A sum of squares for two coupled anharmonic coordinates

(a) A particle in two dimensions has H = −∇² + V with V = 9x⁴ − 4x²y + x² + y²/2 (ħ²/2m = 1). E₀ is its lowest energy. Enclose E₀ between a sum of squares and a Gaussian.
(b) As in (a), with V = 9x⁴ − 4x²y + x² + y².
(c) As in (a), with V = 9x⁴ − 4x²y + x² + 9y².

Bounds are rounded outwards (lower ones down, upper ones up). Gaps and percentages come from the rounded numbers as printed.

(a) For any real vector field W, H = ΣAᵢ†Aᵢ + U with Aᵢ = ∂ᵢ + Wᵢ and U = V + div W − |W|². So E₀ ≥ min U.

W = (x/6, y/6) has div W = 1/3 and |W|² = x²/36 + y²/36, so
  U = 9x⁴ − 4x²y + 35x²/36 + 17y²/36 + 1/3
    = 9(x² − 2y/9 + 1/81)² + 3x²/4 + (1/36)(y + 8/9)² + 226/729
and E₀ ≥ 226/729 > 0.31.

W = (4x/3, y/6) has div W = 3/2 and |W|² = 16x²/9 + y²/36, so
  U = 9x⁴ − 4x²y − 7x²/9 + 17y²/36 + 3/2
    = 9(x² − 2y/9 − 7/162)² + (1/36)(y − 28/9)² + 3541/2916
and E₀ ≥ 3541/2916 > 1.21.

W = (4x/3, −2x²/3 + y/3 − 1/3) has div W = 5/3 and |W|² = 4x⁴/9 − 4x²y/9 + 20x²/9 + y²/9 − 2y/9 + 1/9, so
  U = 77x⁴/9 − 32x²y/9 − 11x²/9 + 7y²/18 + 2y/9 + 14/9
    = (77/9)(x² − 16y/77 − 1/14)² + (3/154)(y − 22/27)² + 1457/972
and E₀ ≥ 1457/972 > 1.49.

Upper bound. Let ψ² be Gaussian with variances (α, β) and mean (0, y₀), so that its kinetic energy is 1/(4α) + 1/(4β). Here ⟨V⟩ = 27α² − 4y₀α + α + y₀²/2 + β/2. With α = 1/6, β = 2/3 and y₀ = 2/3, E₀ ≤ (3/2 + 3/8) + (3/4 − 4/9 + 1/6 + 5/9) = 209/72 < 2.91.

So 1.49 ≤ E₀ ≤ 2.91, a gap of 51% of the zero-point energy. Numerically (uncertified) E₀ ≈ 2.775. On the same scale the lower bounds 0.31, 1.21 and 1.49 miss it by 89%, 56% and 46%, and the upper by 4.9%.

(b) W = (2x/3, 2y/3) has div W = 4/3 and |W|² = 4x²/9 + 4y²/9, so
  U = 9x⁴ − 4x²y + 5x²/9 + 5y²/9 + 4/3
    = 9(x² − 2y/9)² + 5x²/9 + y²/9 + 4/3
and E₀ ≥ 4/3 > 1.33.

W = (2x, y/2) has div W = 5/2 and |W|² = 4x² + y²/4, so
  U = 9x⁴ − 4x²y − 3x² + 3y²/4 + 5/2
    = 9(x² − 2y/9 − 1/6)² + (11/36)(y − 12/11)² + 83/44
and E₀ ≥ 83/44 > 1.88.

W = (11x/6, 2y/3 − 1/3) has div W = 5/2 and |W|² = 121x²/36 + 4y²/9 − 4y/9 + 1/9, so
  U = 9x⁴ − 4x²y − 85x²/36 + 5y²/9 + 4y/9 + 43/18
    = 9(x² − 2y/9 − 11/81)² + x²/12 + (1/9)(y − 4/9)² + 3209/1458
and E₀ ≥ 3209/1458 > 2.20.

Upper bound. Here ⟨V⟩ = 27α² − 4y₀α + α + y₀² + β. With α = 1/6, β = 1/2 and y₀ = 1/3, E₀ ≤ (3/2 + 1/2) + (3/4 − 2/9 + 1/6 + 11/18) = 119/36 < 3.31.

So 2.20 ≤ E₀ ≤ 3.31, a gap of 34% of the zero-point energy. Numerically (uncertified) E₀ ≈ 3.229. On the same scale the lower bounds 1.33, 1.88 and 2.20 miss it by 59%, 42% and 32%, and the upper by 2.5%.

(c) W = (5x/2, 5y/2) has div W = 5 and |W|² = 25x²/4 + 25y²/4, so
  U = 9x⁴ − 4x²y − 21x²/4 + 11y²/4 + 5
    = 9(x² − 2y/9 − 11/36)² + x²/4 + (83/36)(y − 22/83)² + 5309/1328
and E₀ ≥ 5309/1328 > 3.99.

W = (2x, 8y/3) has div W = 14/3 and |W|² = 4x² + 64y²/9, so
  U = 9x⁴ − 4x²y − 3x² + 17y²/9 + 14/3
    = 9(x² − 2y/9 − 1/6)² + (13/9)(y − 3/13)² + 677/156
and E₀ ≥ 677/156 > 4.33.

W = (9x/4, 23y/8 − 5/32) has div W = 41/8 and |W|² = 81x²/16 + 529y²/64 − 115y/128 + 25/1024, so
  U = 9x⁴ − 4x²y − 65x²/16 + 47y²/64 + 115y/128 + 5223/1024
    = 9(x² − 2y/9 − 11/48)² + x²/16 + (167/576)(y − 21/668)² + 197841/42752
and E₀ ≥ 197841/42752 > 4.62.

Upper bound. Here ⟨V⟩ = 27α² − 4y₀α + α + 9y₀² + 9β. With α = 1/6, β = 1/6 and y₀ = 0, E₀ ≤ (3/2 + 3/2) + (3/4 + 1/6 + 3/2) = 65/12 < 5.42.

So 4.62 ≤ E₀ ≤ 5.42, a gap of 15% of the zero-point energy. Numerically (uncertified) E₀ ≈ 5.357. On the same scale the lower bounds 3.99, 4.33 and 4.62 miss it by 26%, 19% and 14%, and the upper by 1.2%.